Which importance score picks the best cubic operators

Example 1: ketene, in 6-31G

Ketene (C₂H₂O, SMILES C=C=O, with its heavy atoms numbered from the left). Its nuclei are fixed at these points, in Å:
C1 0 0 1.192
C2 0 0 −0.097
O 0 0 −1.258
H4 0 −0.917 1.747
H5 0 0.917 1.747
We keep 16 electrons in 28 localized RHF/6-31G orbitals, and freeze 6 core electrons. Filled in Hartree–Fock: 1 = σ(C1–C2), 2 = πx(C1–C2), 3 = σ(C1–H4), 4 = σ(C1–H5), 5 = σ(C2–O), 6 = πy(C2–O), 7 = sp(O), 8 = px(O). Empty: 9 = σ*(C1–C2), 10 = πx*(C1–C2–O), 11 = σ*(C1–H4), 12 = σ*(C1–H5), 13 = σ*(C2–O), 14 = πy*(C2–O). Outer (empty, and beyond the valence shells): 15–18 = s, px, py, pz on C1; 19–22 = s, px, py, pz on C2; 23–26 = s, px, py, pz on O; 27 = s on H4; 28 = s on H5.

H is the Hamiltonian in these orbitals, defined by its integrals rounded to doubles, and E₀ is its lowest singlet energy, in this finite basis and not the continuum. Energies are in millihartree, measured from the Hartree–Fock energy, rounded to −151.64867 hartree. Hartree–Fock means the solution that our iterations reach, which need not be the lowest. Bounds are proved, rounding errors included, and other numbers are only computed. The bounds are rounded outwards, and the windows between them come from the printed numbers. A solve can stop short of its optimum, usually by under 0.1 millihartree, so two solves of the same program can differ slightly.

A lower bound L comes from a semidefinite program that writes H − L as a sum of squares, plus terms that vanish at this electron number and spin. The P, Q and G conditions supply the squares O†O in which O is a sum of terms a_p a_q (P), of terms a†_p a†_q (Q), or of terms a†_p a_q and a constant (G). The T2′ condition supplies (C + u)†(C + u) + (C + v)(C + v)†, whose three-body parts cancel. Here C is a sum of cubic terms a†_p a_q a_r, and u and v are sums of single annihilators. We use the doublet part of T2′, in which C has spin ½ and is a sum of terms E_pq a_r, where E_pq = a†_p↑ a_q↑ + a†_p↓ a_q↓. The dual program minimizes the energy over one- and two-electron density matrices that give the vanishing terms a zero mean and no allowed square a negative one. No real state need have these relaxed density matrices. A square's mean is a quadratic form in its coefficients, so each condition says that this form's matrix has no negative eigenvalue. To write it, we normal-order the terms with respect to Hartree–Fock, and count distinct products of spin-orbital operators as orthonormal.

An upper bound comes from a trial state, for which we try two or more choices of orbitals and starting point, suggested by a rough solve with T2′, and keep the most promising. Apart from the bound, we compute the state's second-order perturbation correction, from a random sample of its terms if there are too many to sum.

A selected-CI trial state of about 500,000 determinants in localized orbitals gives E₀ ≤ −318.1, and second-order perturbation theory would lower its energy by 4.6. P, Q and G give E₀ ≥ −413.0, so the window between the bounds is 94.9 wide.

The whole T2′ matrix has rows for 28³ = 21952 index triples pqr. It gives E₀ ≥ −325.4, a window of 7.3. We now start from no triples, and add them in batches. In each round every score below proposes the remaining triples that it ranks highest, we solve with each proposal, and we keep the one that gains most. The batches' sizes are drawn at random, first as 2% to 4% of all triples and then as 45% to 90% of those that we have, and rounded to one figure. We stop once we have 97% of the whole matrix's gain, or when the next batch, before rounding, would take us past 70% of its triples. The triples pqr and prq go together, with the larger of their scores. We work out the scores with energies in hartree, and add 10⁻⁷ d_p d_q d_r to break ties. Here d_p is how far the trial state's occupation of p lies from Hartree–Fock's, and Γ_ps,qr = Σ_στ ⟨a†_pσ a†_sτ a_rτ a_qσ⟩ is the two-electron density matrix.
- least change: the least of d_p, d_q and d_r.
- occupied annihilators: how many of q and r are occupied in Hartree–Fock.
- exchange: the exchange integral (pq|qp) times d_r.
- relaxed Γ: the sum of Γ_ps,qr² over s in the present relaxed density matrices, for p and s different from q and r.
- discrepancy: the sum over s of the squared difference between the present relaxed Γ_ps,qr and the trial state's.
- random: a random number.

In order of the orbitals, d = 0.025, 0.063, 0.029, 0.029, 0.021, 0.068, 0.018, 0.042, 0.019, 0.079, 0.020, 0.020, 0.024, 0.065, 0.003, 0.008, 0.003, 0.003, 0.003, 0.004, 0.003, 0.003, 0.006, 0.011, 0.008, 0.007, 0.002, 0.002.

Before trying a change, we find the lowest and the fifth-lowest eigenvalue of the enlarged T2′ matrix at the present relaxed density matrices, in thousandths. A negative eigenvalue is a violation, and any above −0.05 is shown as 0. For each proposal we also give its two highest triples, and its commonest patterns. A pattern such as e†ff says that p is an empty valence orbital and q and r are filled, and o is outer.

Round 1, with a batch of at most 600 triples.
score | highest triples | patterns | lowest eigenvalue | fifth
least change | (10,10,10) (6,10,10) | f†ff 36%, f†fe 27%, e†ff 13% | −15.4 | −9.8
occupied annihilators | (10,6,6) (10,6,2) | f†ff 57%, e†ff 40% | −18.9 | −1.6
exchange | (5,10,5) (7,10,7) | o†fo 24%, f†ff 19%, e†fe 17% | −8.4 | −2.8
relaxed Γ | (2,10,10) (10,2,2) | e†ff 31%, f†ee 24%, o†ff 16% | −20.0 | −8.2
discrepancy | (2,8,2) (8,8,2) | e†ff 29%, f†ff 21%, f†ee 21% | −24.4 | −11.3
random | (6,3,1) (17,24,14) | o†fo 15%, o†oo 13%, o†eo 12% | 0 | 0
Gains (here and below, from the unrounded bounds), largest first: relaxed Γ 13.7, discrepancy 11.2, occupied annihilators 2.9, least change 2.3, exchange 1.7, random 0.00.
The best proposal makes 600 triples and gives E₀ ≥ −399.3, a window of 81.2.

Round 2, with a batch of at most 300 triples.
score | highest triples | patterns | lowest eigenvalue | fifth
least change | (10,10,10) (6,10,10) | f†ff 43%, f†fe 34%, e†fe 14% | −14.3 | −9.7
occupied annihilators | (10,6,6) (6,6,6) | f†ff 74%, e†ff 24% | −10.1 | −5.6
exchange | (5,10,5) (7,10,7) | f†ff 24%, o†fo 22%, o†eo 18% | −13.5 | −6.9
relaxed Γ | (23,6,6) (1,16,10) | f†eo 34%, o†ff 34%, e†ff 15% | −5.8 | −3.1
discrepancy | (2,8,2) (8,8,2) | f†ff 41%, f†fe 27%, e†ff 12% | −13.6 | −9.4
random | (27,21,17) (17,14,14) | o†fo 17%, o†eo 13% | −4.2 | −1.2
Gains, largest first: discrepancy 12.5, relaxed Γ 9.5, exchange 9.4, least change 7.7, occupied annihilators 6.5, random 2.4.
The best proposal makes 900 triples and gives E₀ ≥ −386.7, a window of 68.6.

Round 3, with a batch of at most 500 triples.
score | highest triples | patterns | lowest eigenvalue | fifth
least change | (10,10,10) (6,10,10) | f†fe 36%, f†ff 32%, e†fe 16% | −6.6 | −3.5
occupied annihilators | (10,6,6) (6,6,6) | f†ff 68%, e†ff 23% | −4.1 | −1.9
exchange | (13,13,10) (9,10,9) | o†fo 35%, o†eo 21%, e†fe 16% | −5.7 | −3.5
relaxed Γ | (15,1,1) (7,24,24) | f†eo 35%, o†ff 31%, f†oo 17% | −4.6 | −3.6
discrepancy | (6,6,1) (9,5,5) | o†ff 31%, f†fe 19%, f†eo 18% | −7.2 | −3.6
random | (10,10,10) (24,17,14) | o†fo 14%, o†oo 14%, o†eo 12% | −1.6 | −0.8
Gains, largest first: discrepancy 16.5, relaxed Γ 15.3, exchange 12.2, least change 5.7, occupied annihilators 4.9, random 2.2.
The best proposal makes 1400 triples and gives E₀ ≥ −370.3, a window of 52.2.

Round 4, with a batch of at most 700 triples.
score | highest triples | patterns | lowest eigenvalue | fifth
least change | (14,10,10) (10,14,6) | f†ff 33%, f†fe 31%, e†fe 21% | −4.9 | −2.6
occupied annihilators | (2,6,6) (6,2,2) | f†ff 53%, o†ff 32%, e†ff 15% | −2.6 | −1.4
exchange | (13,13,10) (9,10,9) | o†fo 32%, o†eo 26%, e†fe 11% | −3.5 | −2.8
relaxed Γ | (16,8,6) (6,16,14) | f†eo 33%, f†oo 24%, o†ff 17% | −4.6 | −2.9
discrepancy | (24,6,6) (6,24,24) | o†ff 25%, e†fe 20%, f†fo 13% | −3.4 | −2.5
random | (21,3,3) (6,26,6) | o†oo 15%, o†fo 13% | −1.9 | −1.0
Gains, largest first: relaxed Γ 11.6, exchange 10.8, discrepancy 9.8, least change 4.8, occupied annihilators 4.1, random 3.5.
The best proposal makes 2100 triples and gives E₀ ≥ −358.7, a window of 40.6.

Round 5, with a batch of at most 1000 triples.
score | highest triples | patterns | lowest eigenvalue | fifth
least change | (14,10,10) (10,14,6) | f†fe 32%, e†fe 26%, f†ff 23% | −5.4 | −3.1
occupied annihilators | (2,6,6) (6,2,2) | o†ff 52%, f†ff 37% | −3.2 | −1.6
exchange | (13,13,10) (9,10,9) | o†fo 26%, o†eo 21% | −3.8 | −2.9
relaxed Γ | (6,24,10) (8,18,16) | f†eo 28%, f†oo 20%, o†ff 16% | −4.2 | −2.5
discrepancy | (6,24,10) (1,1,1) | e†fe 19%, f†fo 19%, o†ff 16% | −5.6 | −3.4
random | (12,23,13) (25,27,10) | o†fo 15%, o†oo 15%, o†eo 12% | −1.1 | −0.7
Gains, largest first: exchange 11.6, discrepancy 10.3, relaxed Γ 8.9, least change 5.6, occupied annihilators 3.7, random 2.1.
The best proposal makes 3100 triples and gives E₀ ≥ −347.1, a window of 29.0.

Round 6, with a batch of at most 2000 triples.
score | highest triples | patterns | lowest eigenvalue | fifth
least change | (14,10,10) (10,14,6) | f†fe 25%, e†fe 21%, f†ff 17% | −5.9 | −4.3
occupied annihilators | (2,6,6) (6,2,2) | o†ff 26%, f†fe 20%, f†ff 17% | −5.8 | −3.6
exchange | (15,17,10) (17,15,10) | f†fo 13%, o†fe 12%, o†fo 11% | −4.1 | −2.0
relaxed Γ | (6,24,10) (21,8,2) | f†oo 25%, f†eo 23%, o†ff 14% | −5.4 | −3.3
discrepancy | (6,24,10) (21,8,2) | f†oo 20%, f†eo 16%, o†ff 15% | −5.5 | −3.8
random | (5,21,9) (28,14,10) | o†fo 15%, o†oo 14%, o†eo 13% | −1.0 | −0.9
Gains, largest first: relaxed Γ 10.9, discrepancy 10.6, exchange 9.4, occupied annihilators 7.9, least change 7.1, random 3.4.
The best proposal makes 5100 triples and gives E₀ ≥ −336.1, a window of 18.0.

Round 7, with a batch of at most 3000 triples.
score | highest triples | patterns | lowest eigenvalue | fifth
least change | (2,6,6) (2,14,8) | f†fe 14%, f†fo 13%, e†fo 10% | −2.6 | −1.7
occupied annihilators | (2,6,6) (10,6,1) | f†fo 23%, e†fo 17%, o†fe 15% | −2.3 | −1.7
exchange | (15,17,10) (17,15,10) | o†fo 13%, f†fo 12%, o†oo 11% | −2.3 | −1.6
relaxed Γ | (18,7,2) (6,25,15) | f†fo 13%, f†oo 12%, o†fe 12% | −2.9 | −2.0
discrepancy | (14,11,2) (14,12,2) | f†fo 21%, o†fe 13% | −3.0 | −2.0
random | (22,24,8) (23,25,21) | o†oo 16%, o†fo 16%, o†eo 15% | −1.1 | −0.8
Gains, largest first: relaxed Γ 7.3, discrepancy 7.2, exchange 6.5, occupied annihilators 4.8, least change 4.7, random 3.0.
The best proposal makes 8099 triples and gives E₀ ≥ −328.8, a window of 10.7.

Round 8, with a batch of at most 6000 triples.
score | highest triples | patterns | lowest eigenvalue | fifth
least change | (10,14,3) (10,14,4) | o†fo 16%, o†eo 13%, f†fo 11% | −0.7 | −0.6
occupied annihilators | (10,6,1) (3,6,2) | o†fo 43%, f†fo 19%, e†fo 15% | −0.9 | −0.7
exchange | (15,17,10) (17,15,10) | o†fo 20%, o†eo 17%, o†oo 11% | −1.0 | −0.8
relaxed Γ | (14,24,10) (22,24,2) | o†fo 22%, e†fo 11%, o†eo 10% | −0.9 | −0.9
discrepancy | (5,18,5) (8,18,8) | o†fo 25%, e†fo 11%, f†fo 11% | −1.0 | −0.9
random | (21,23,4) (7,20,11) | o†fo 20%, o†oo 19%, o†eo 16% | −0.6 | −0.6
Gains, largest first: discrepancy 2.9, exchange 2.9, relaxed Γ 2.8, occupied annihilators 2.2, least change 2.0, random 2.0.
The best proposal makes 14099 triples and gives E₀ ≥ −325.8, a window of 7.7.

So 64% of the triples gain 87.2 of the possible 87.6, or 100%.

Example 2: ketene with its C2–O bond stretched to 1.50 Å, in 6-31G

The definitions and methods carry over from above, with every symbol now referring to this example.

Ketene (C₂H₂O, SMILES C=C=O, with its heavy atoms numbered from the left), with its C2–O bond stretched from 1.16 to 1.50 Å. Its nuclei are fixed at these points, in Å:
C1 0 0 1.315
C2 0 0 0.026
O 0 0 −1.474
H4 0 −0.917 1.87
H5 0 0.917 1.87
We keep 16 electrons in 28 localized RHF/6-31G orbitals, and freeze 6 core electrons. Filled in Hartree–Fock: 1 = σ(C1–C2), 2 = πx(C1–C2), 3 = σ(C1–H4), 4 = σ(C1–H5), 5 = σ(C2–O), 6 = πy(C2–O), 7 = s(O), 8 = px(O). Empty: 9 = σ*(C1–C2), 10 = πx*(C1–C2), 11 = σ*(C1–H4), 12 = σ*(C1–H5), 13 = σ*(C2–O), 14 = πy*(C2–O). Outer (empty, and beyond the valence shells): 15–18 = s, px, py, pz on C1; 19–22 = s, px, py, pz on C2; 23–26 = s, px, py, pz on O; 27 = s on H4; 28 = s on H5.

Energies are in millihartree, measured from the Hartree–Fock energy, rounded to −151.54788 hartree.

A selected-CI trial state of about 2 million determinants in natural orbitals gives E₀ ≤ −359.8, and second-order perturbation theory would lower its energy by 2.4. P, Q and G give E₀ ≥ −460.3, so the window between the bounds is 100.5 wide.

The whole T2′ matrix has rows for 28³ = 21952 index triples pqr. It gives E₀ ≥ −366.7, a window of 6.9. We now start from no triples, and add them in batches.
- product: d_p d_q d_r.
- integrals: the sum of (pq|sr)² over s ≠ r.
- amplitudes: the sum over s of the squared first-order amplitude (pq|sr)/(|f_p − f_q| + |f_s − f_r|), with f the diagonal of the spin-averaged Fock matrix, when q and r are occupied and p and s empty or the reverse.
- trial Γ: the sum of Γ_ps,qr² over s in the trial state, for p and s different from q and r.
- eigenvectors: the squared coefficient of the triple in the ten lowest eigenvectors of the whole T2′ matrix at the present relaxed density matrices, each weighted by the size of its eigenvalue, and averaged over pqr and prq.

In order of the orbitals, d = 0.028, 0.083, 0.031, 0.031, 0.073, 0.152, 0.021, 0.044, 0.021, 0.098, 0.023, 0.023, 0.079, 0.144, 0.003, 0.007, 0.003, 0.004, 0.004, 0.005, 0.004, 0.003, 0.008, 0.015, 0.011, 0.006, 0.002, 0.002.

Round 1, with a batch of at most 800 triples.
score | highest triples | patterns | lowest eigenvalue | fifth
product | (6,6,6) (6,14,6) | f†fe 26%, e†fe 23%, f†ff 15% | −20.2 | −14.2
exchange | (7,7,6) (7,14,7) | o†fo 22%, f†ff 15%, f†fe 15% | −13.1 | −6.1
integrals | (7,7,6) (7,13,7) | f†fo 13%, o†fo 11%, f†fe 10% | −13.8 | −5.9
amplitudes | (10,2,2) (2,10,10) | f†eo 26%, e†ff 22%, o†ff 19% | −21.4 | −10.2
relaxed Γ | (2,10,10) (10,2,2) | e†ff 27%, f†ee 22%, f†eo 16% | −27.1 | −10.5
trial Γ | (2,10,10) (14,6,6) | e†ff 22%, f†eo 21%, f†ee 19% | −21.2 | −9.6
eigenvectors | (2,10,10) (10,10,2) | f†fe 27%, f†ff 25%, e†fe 20% | −30.1 | −19.5
Gains (here and below, from the unrounded bounds), largest first: relaxed Γ 19.1, amplitudes 15.5, trial Γ 15.2, eigenvectors 14.3, integrals 9.6, exchange 5.3, product 4.9.
The best proposal makes 800 triples and gives E₀ ≥ −441.2, a window of 81.4.

Round 2, with a batch of at most 400 triples.
score | highest triples | patterns | lowest eigenvalue | fifth
product | (6,6,6) (6,14,6) | f†fe 31%, e†fe 25%, f†ff 23% | −16.8 | −12.7
exchange | (7,7,6) (7,14,7) | o†fo 24%, o†eo 21%, f†ff 19% | −18.7 | −14.0
integrals | (7,7,6) (7,13,7) | f†fo 16%, f†ff 13%, f†fe 13% | −16.3 | −9.4
amplitudes | (3,27,11) (4,28,12) | f†eo 45%, f†oo 24%, o†ff 22% | −5.0 | −2.6
relaxed Γ | (11,6,5) (12,6,5) | f†eo 32%, o†ff 28%, f†oo 12% | −8.6 | −2.9
trial Γ | (2,17,10) (2,20,14) | f†eo 36%, o†ff 19%, f†oo 18% | −4.9 | −2.8
eigenvectors | (6,14,6) (6,6,6) | f†ff 37%, f†fe 34%, e†fe 14% | −21.9 | −17.9
Gains, largest first: integrals 19.2, eigenvectors 18.7, exchange 13.5, relaxed Γ 9.6, product 9.2, amplitudes 7.4, trial Γ 6.8.
The best proposal makes 1200 triples and gives E₀ ≥ −422.0, a window of 62.2.

Round 3, with a batch of at most 600 triples.
score | highest triples | patterns | lowest eigenvalue | fifth
product | (10,6,6) (10,14,6) | f†fe 31%, e†fe 25%, f†ff 20% | −11.1 | −8.1
exchange | (5,6,5) (9,9,6) | o†fo 31%, o†eo 18%, f†ff 14% | −11.4 | −8.7
integrals | (5,6,5) (23,13,7) | o†fo 14%, o†eo 14%, e†eo 13% | −9.2 | −5.2
amplitudes | (3,27,11) (4,28,12) | f†eo 40%, f†oo 26%, o†ff 23% | −4.4 | −2.6
relaxed Γ | (2,17,10) (2,20,14) | f†eo 32%, o†ff 28%, f†oo 16% | −6.7 | −3.5
trial Γ | (2,17,10) (2,20,14) | f†eo 33%, f†oo 20%, o†ff 18% | −5.4 | −3.0
eigenvectors | (3,14,3) (4,14,4) | f†ff 34%, f†fe 33%, e†fe 16% | −18.2 | −12.2
Gains, largest first: integrals 14.1, relaxed Γ 13.5, eigenvectors 12.5, amplitudes 11.8, trial Γ 11.7, exchange 11.3, product 7.9.
The best proposal makes 1799 triples and gives E₀ ≥ −407.9, a window of 48.1.

Round 4, with a batch of at most 2000 triples.
score | highest triples | patterns | lowest eigenvalue | fifth
product | (10,6,6) (10,14,6) | f†fe 23%, e†fe 17%, f†ff 16% | −14.1 | −9.6
exchange | (4,6,4) (3,6,3) | o†fo 15%, f†fe 10% | −9.6 | −6.4
integrals | (2,17,2) (19,19,1) | o†oo 15%, o†fo 12%, f†fo 10% | −10.9 | −6.4
amplitudes | (2,16,10) (2,20,14) | f†eo 39%, f†oo 28%, o†ff 24% | −5.4 | −4.1
relaxed Γ | (11,6,5) (12,6,5) | f†eo 30%, o†ff 21%, f†oo 21% | −12.7 | −8.3
trial Γ | (2,17,10) (2,20,14) | f†eo 27%, f†oo 17%, o†ff 17% | −10.0 | −6.2
eigenvectors | (6,13,5) (5,10,2) | f†fe 21%, f†ff 17%, e†fe 15% | −15.6 | −11.9
Gains, largest first: relaxed Γ 23.9, trial Γ 23.6, integrals 19.3, amplitudes 17.1, eigenvectors 16.7, exchange 15.3, product 13.2.
The best proposal makes 3798 triples and gives E₀ ≥ −384.1, a window of 24.3.

Round 5, with a batch of at most 3000 triples.
score | highest triples | patterns | lowest eigenvalue | fifth
product | (6,10,2) (6,13,10) | f†fe 16%, f†fo 12%, f†ff 11% | −6.8 | −4.9
exchange | (4,6,4) (3,6,3) | o†fo 16%, o†eo 13%, o†fe 11% | −5.8 | −4.1
integrals | (2,17,2) (19,19,1) | o†oo 17%, o†fo 13%, o†eo 11% | −6.1 | −4.5
amplitudes | (1,18,10) (8,16,16) | f†oo 31%, f†eo 18%, f†fe 11% | −5.4 | −3.2
relaxed Γ | (6,20,16) (22,4,4) | f†oo 15%, o†fe 13%, f†fo 11% | −5.8 | −4.0
trial Γ | (5,26,21) (6,24,11) | f†oo 14%, f†fo 13%, o†fe 12% | −4.5 | −3.0
eigenvectors | (3,5,3) (4,5,4) | e†fo 15%, o†fo 13%, f†fe 10% | −8.5 | −5.8
Gains, largest first: integrals 12.2, eigenvectors 11.8, relaxed Γ 10.3, trial Γ 10.1, exchange 9.7, product 8.4, amplitudes 6.1.
The best proposal makes 6797 triples and gives E₀ ≥ −371.9, a window of 12.1.

Round 6, with a batch of at most 4000 triples.
score | highest triples | patterns | lowest eigenvalue | fifth
product | (6,10,2) (6,13,10) | f†fo 17%, o†fe 13%, e†fo 13% | −2.5 | −1.4
exchange | (7,8,6) (8,7,6) | o†fo 18%, o†eo 13%, o†fe 12% | −2.0 | −1.1
integrals | (14,17,15) (11,14,12) | o†fo 18%, o†eo 14%, o†oo 13% | −2.3 | −1.2
amplitudes | (8,16,16) (7,25,9) | f†oo 23%, f†eo 14% | −2.3 | −1.3
relaxed Γ | (5,20,16) (6,20,16) | f†oo 19%, f†fo 14%, o†fe 11% | −2.7 | −1.5
trial Γ | (5,26,21) (6,24,11) | f†oo 17%, f†fo 13%, f†eo 10% | −2.3 | −1.3
eigenvectors | (14,24,8) (24,14,14) | o†fo 22%, e†fo 16%, o†eo 16% | −2.7 | −1.7
Gains, largest first: trial Γ 4.0, relaxed Γ 4.0, integrals 3.6, exchange 3.3, amplitudes 3.3, eigenvectors 3.3, product 3.2.
The best proposal makes 10797 triples and gives E₀ ≥ −367.9, a window of 8.1.

So 49% of the triples gain 92.4 of the possible 93.6, or 99%.